Frustrating spins 1 on a ring of 7 with one edge capped

All 8 sites have spin s = 1. H = Σ J Sᵢ·Sⱼ over 9 bonds:
J = 1 on 1–7, 2–3, 3–4, 4–5, 5–6, 6–7
J = −1 on 1–8
J = x on 1–2, 2–8
As x rises from 0, bound the first point x* at which the ground state's total spin changes.

Bounds are rounded outwards (lower ones down, upper ones up), and the intercepts and slopes of the states' lines are rounded up. Percentages come from the printed bounds.

Write H = A + xB. For x ≤ 0, Lieb–Mattis applies to the sublattices {1,2,4,6,8} and {3,5,7}, of spins 5×1 = 5 and 3×1 = 3, so S = 2. Let E be the lowest energy with S = 2, and F that of the other 8 sectors. Certified diagonalization (<0.1 s) gives, at x = 0:
S | multiplets | energy ≥ | slope ⟨B⟩ ≤
0 | 91 | −8.443 | −2.067
1 | 232 | −9.213 | −1.501
2 | 280 | −9.464 | 1.311
3 | 238 | −8.363 | 1.491
4 | 154 | −6.787 | 1.686
5 | 76 | −4.674 | 1.811
The 3 sectors left out have energy ≥ −2.039.

Split B into solvable pieces, with S(…) summing spins:
  S₂·S(1,8) ≥ −1×(2 + 1) = −3
So B ≥ −3. By Weyl, F ≥ −9.213 − 3x while E's state at x = 0 gives E ≤ −9.463 + 1.311x, so x* ≥ 0.25/4.311 ≥ 0.0579.

E and F are concave, so they lie above their chords and below their states' lines ⟨A⟩ + x⟨B⟩. The spin holds while one of E's lines is under F's chords, and has changed once one of F's lines is under E's chords. A coarse scan first finds the spin changed at x = 0.5, so start there.
x = 0.5: E ≥ −9.385 with line −8.507 − 1.753x, and F ≥ −10.168 (S = 1) with line −9.045 − 2.245x.
  −9.463 + 1.311x minus F's chord is −0.25 at 0 and 1.3605 at 0.5, so x* ≥ 0.5×0.25/1.6105 ≥ 0.077.
  S = 1's line from x = 0, −9.212 − 1.501x, minus E's chord is 0.252 at 0 and −0.5775 at 0.5, so x* ≤ 0.5×0.252/0.8295 ≤ 0.152.
x = 0.1: E ≥ −9.343 with line −9.45 + 1.075x, and F ≥ −9.373 (S = 1) with line −9.203 − 1.691x.
  −9.45 + 1.075x minus F's chord is −0.237 at 0 and 0.0305 at 0.1, so x* ≥ 0.1×0.237/0.2675 ≥ 0.0885.
  −9.203 − 1.691x minus E's chord is 0.261 at 0 and −0.0291 at 0.1, so x* ≤ 0.1×0.261/0.2901 ≤ 0.0900.
x = 0.089: E ≥ −9.355 with line −9.4533 + 1.1057x, and F ≥ −9.3541 (S = 1) with line −9.2051 − 1.6727x.
  [0, 0.089] is safe: at worst, at 0.089, −9.3548 < −9.3541.
  −9.4533 + 1.1057x minus F's chord is −0.0007927 at 0.089 and 0.03027 at 0.1, so x* ≥ 0.089 + 0.011×0.0007927/0.0310627 ≥ 0.08928.
  −9.2051 − 1.6727x minus E's chord is 0.0010297 at 0.089 and −0.02937 at 0.1, so x* ≤ 0.089 + 0.011×0.0010297/0.0303997 ≤ 0.08938.

So 0.08928 ≤ x* ≤ 0.08938. The width is 0.11% of the lower end, and Weyl's bound reached 65% of that end. To first order in x, S = 1 would cross at (−9.213 + 9.464)/(1.311 + 1.501) ≈ 0.0893. Classical spins start to cant near 0.0799. Further diagonalization finds a ground state with S = 1 at x = 0.0896, 0.5, 1, 1.5, 2, 3, 5 and 10.